Two electrons in an elliptic quantum dot

Two electrons in a trap with frequencies 1 and 1.8 have the relative Hamiltonian H = p² + ¼[x² + 3.24y²] + λ/r on ℝ², in oscillator units, with λ = 9. E₁ ≤ E₂ ≤ … are its singlet levels that are odd in x and odd in y.

Bounds, including ρ, are rounded outwards (lower ones down, upper ones up). Gaps come from the printed numbers.

At λ = 0, the levels (i + ½) + 1.8(j + ½), with i odd and j odd, begin with 4.2 at (1, 1), 6.2 at (3, 1), 7.8 at (1, 3), 8.2 at (5, 1), 9.8 at (3, 3), 10.2 at (7, 1), 11.4 at (1, 5), 11.8 at (5, 3) and 12.2 at (9, 1). The tangent 9/r ≥ 13.5/2.86 − 4.5r²/2.86³ takes 0.7694 off each squared trap frequency, leaving modes 0.4802 and 1.5718. So E₁ ≥ 7.798 from 4.7203 + 1.5 × 0.4802 + 1.5 × 1.5718 and E₂ ≥ 8.758 from 4.7203 + 3.5 × 0.4802 + 1.5 × 1.5718.

Trial functions are rᵏ sin lθ exp(−0.325r²), with θ the angle from the x axis and |l| ≤ k ≤ D. H sends rᵏ to (l² − k²)rᵏ⁻² + λrᵏ⁻¹ + (1.3k + 1.3)rᵏ + (0.3875 − 0.56 cos²θ)rᵏ⁺², and between l = 2, 4 and 6, cos²θ has diagonal 1/2, 1/2, 1/2 and couplings 1/4 and 1/4.

Levels rise with λ, and if Eₙ₊₁ ≥ ρ, a state with mean η < ρ and variance σ² proves Eₙ ≥ η − σ²/(ρ − η). So start from E₉ ≥ 12.2, and raise λ while the Ritz value of E₈ (D = 28) stays under that.
λ | Ritz values just below η | η − σ²/(ρ − η) | from here on
1 | 8.58, 10.17, 10.55, 11.80 | 12.1317 − (1.5×10⁻¹⁰)/(12.2 − 12.1317) | E₈ ≥ 12.131
1.75 | 8.57, 8.87, 10.44, 10.81 | 12.0893 − (4.1×10⁻¹²)/(12.131 − 12.0893) | E₇ ≥ 12.089
5.25 | 8.35, 9.93, 10.20, 11.64 | 12.0181 − (2.8×10⁻¹⁰)/(12.089 − 12.0181) | E₆ ≥ 12.018
6.25 | 7.14, 8.74, 10.29, 10.58 | 11.9644 − (3.4×10⁻¹¹)/(12.018 − 11.9644) | E₅ ≥ 11.964
9 | 8.22, 9.76, 11.23 | 11.5965 − (1.2×10⁻¹¹)/(11.964 − 11.5965) | E₄ ≥ 11.596

At λ = 9, take ρ = 11.596. On the lowest three Ritz vectors, each negative eigenvalue μ of H − ρ against (H − ρ)² gives one of Lehmann's lower bounds ρ + 1/μ, from E₃ down. E₁'s gap is relative to its Coulomb shift 4.02.
D | functions | E₃ | E₂ | E₁ | σ² for E₁ | gap | time
4 | 4 | [8.79, 12.01] | [7.68, 10.78] | ≤ 8.382 | 0.49 | – | 7 ms
6 | 9 | [9.63, 11.49] | [8.20, 9.99] | [6.24, 8.25] | 0.10 | 50% | 10 ms
8 | 16 | [10.37, 11.33] | [9.60, 9.80] | [8.2184, 8.2233] | 0.013 | 0.12% | 10 ms
12 | 36 | [11.177, 11.236] | [9.7590, 9.7608] | [8.221526, 8.221549] | 7.3×10⁻⁵ | 0.00057% | 40 ms
16 | 64 | [11.23252, 11.23309] | [9.7604440, 9.7604521] | [8.221543010, 8.221543070] | 2.0×10⁻⁷ | 1.5×10⁻⁶% | 40 ms
For E₁ alone, ρ = 8.758 would have served too. E₁'s trial state has weights 0.7391, 0.2310, 0.0276, 0.0021, 0.0001 in l = 2, 4, 6, 8, 10, and under 0.0001 in each other l.